Proving the ground-state spin of a triangular bipyramid as a site energy varies

The five sites have one orbital each, and the nine bonds are 1–2–3–4, 1–3, 1–4, 1–5, 2–4, 2–5 and 3–5. The Hamiltonian is H = −t Σ hᵢⱼ + U Σ nᵢ↑nᵢ↓, where hᵢⱼ = Σσ (c†ᵢσ cⱼσ + h.c.) hops along a bond. Here t = −1 and U = 6, so energies are in units of |t|.

Let H(λ) be this Hamiltonian with the energy of sites 4 and 5 raised by λ. E(S) is the finite model's lowest energy with four electrons and total spin S. Which spin is lowest at each point of 2 ≤ λ ≤ 5?

Lower bounds are rounded down, intervals where the spin is proved are rounded inwards, and those that contain a crossing outwards. Percentages come from the printed intervals.

Values on a grid prove nothing in between, but each E is a minimum of functions linear in λ, and so is concave. It therefore lies above the chord through any two lower bounds, between their points, and below the straight line ⟨H(λ)⟩ of any one trial state, whose slope is that state's occupation of the shifted sites. The lower bounds below come from verified Cholesky factorizations (the numbers of multiplets are 50 for S = 0 and 45 for S = 1; 0.1 s in all), and the lines from the lowest state at each point, rounded upwards.

λ | E(0) ≥ | line above E(0) | E(1) ≥ | line above E(1) | other spins ≥
2 | −0.7793 | −2.9655 + 1.0932λ | −1.0703 | −3.6295 + 1.2797λ | −0.4495
3.5 | 0.7342 | −2.5346 + 0.934λ | 0.7010 | −3.1057 + 1.0877λ | 1.6882
3.72 | 0.9375 | −2.4626 + 0.9141λ | 0.9374 | −3.0139 + 1.0623λ | 1.9839
4 | 1.1899 | −2.3663 + 0.8891λ | 1.2304 | −2.8919 + 1.0307λ | 2.3542
5 | 2.0346 | −1.9649 + 0.8λ | 2.2066 | −2.4064 + 0.9227λ | 3.6277

The lines above E(1) from λ = 2 and 3.5 meet at λ ≈ 2.72813, at a height of −0.1383. The nearest rival chord, under E(0), is at −0.0446 there and clears both ends too, so S = 1 on that whole interval. Between λ = 3.5 and 3.72, the chord under E(0) minus the line −3.1057 + 1.0877λ above E(1) goes from 0.03295 to −0.003044, which gives S = 1 from 3.5 up to 3.701. Between λ = 4 and 3.72, the chord under E(1) minus the line −2.3663 + 0.8891λ above E(0) goes from 0.0403 to −0.003752, which gives S = 0 from 4 down to 3.744. The points were chosen one at a time, each near the middle of a long stretch that was still open. Using every interval's chords and the lines from its two ends, they decide this much:

point added | proved | share of the range left open
2 and 5 | S = 1 on (2, 2.85); S = 0 on (4.42, 5) | 52%
4 | S = 1 on (2, 3.11); S = 0 on (3.85, 5) | 25%
3.5 | S = 1 on (2, 3.68); S = 0 on (3.77, 5) | 3.0%
3.72 | S = 1 on (2, 3.717); S = 0 on (3.724, 5) | 0.23%

The triplet and the singlet cross somewhere in 3.717 ≤ λ ≤ 3.724. At λ = 3.72 their lines' slopes are 1.0623 and 0.9141, so raising λ favours the singlet.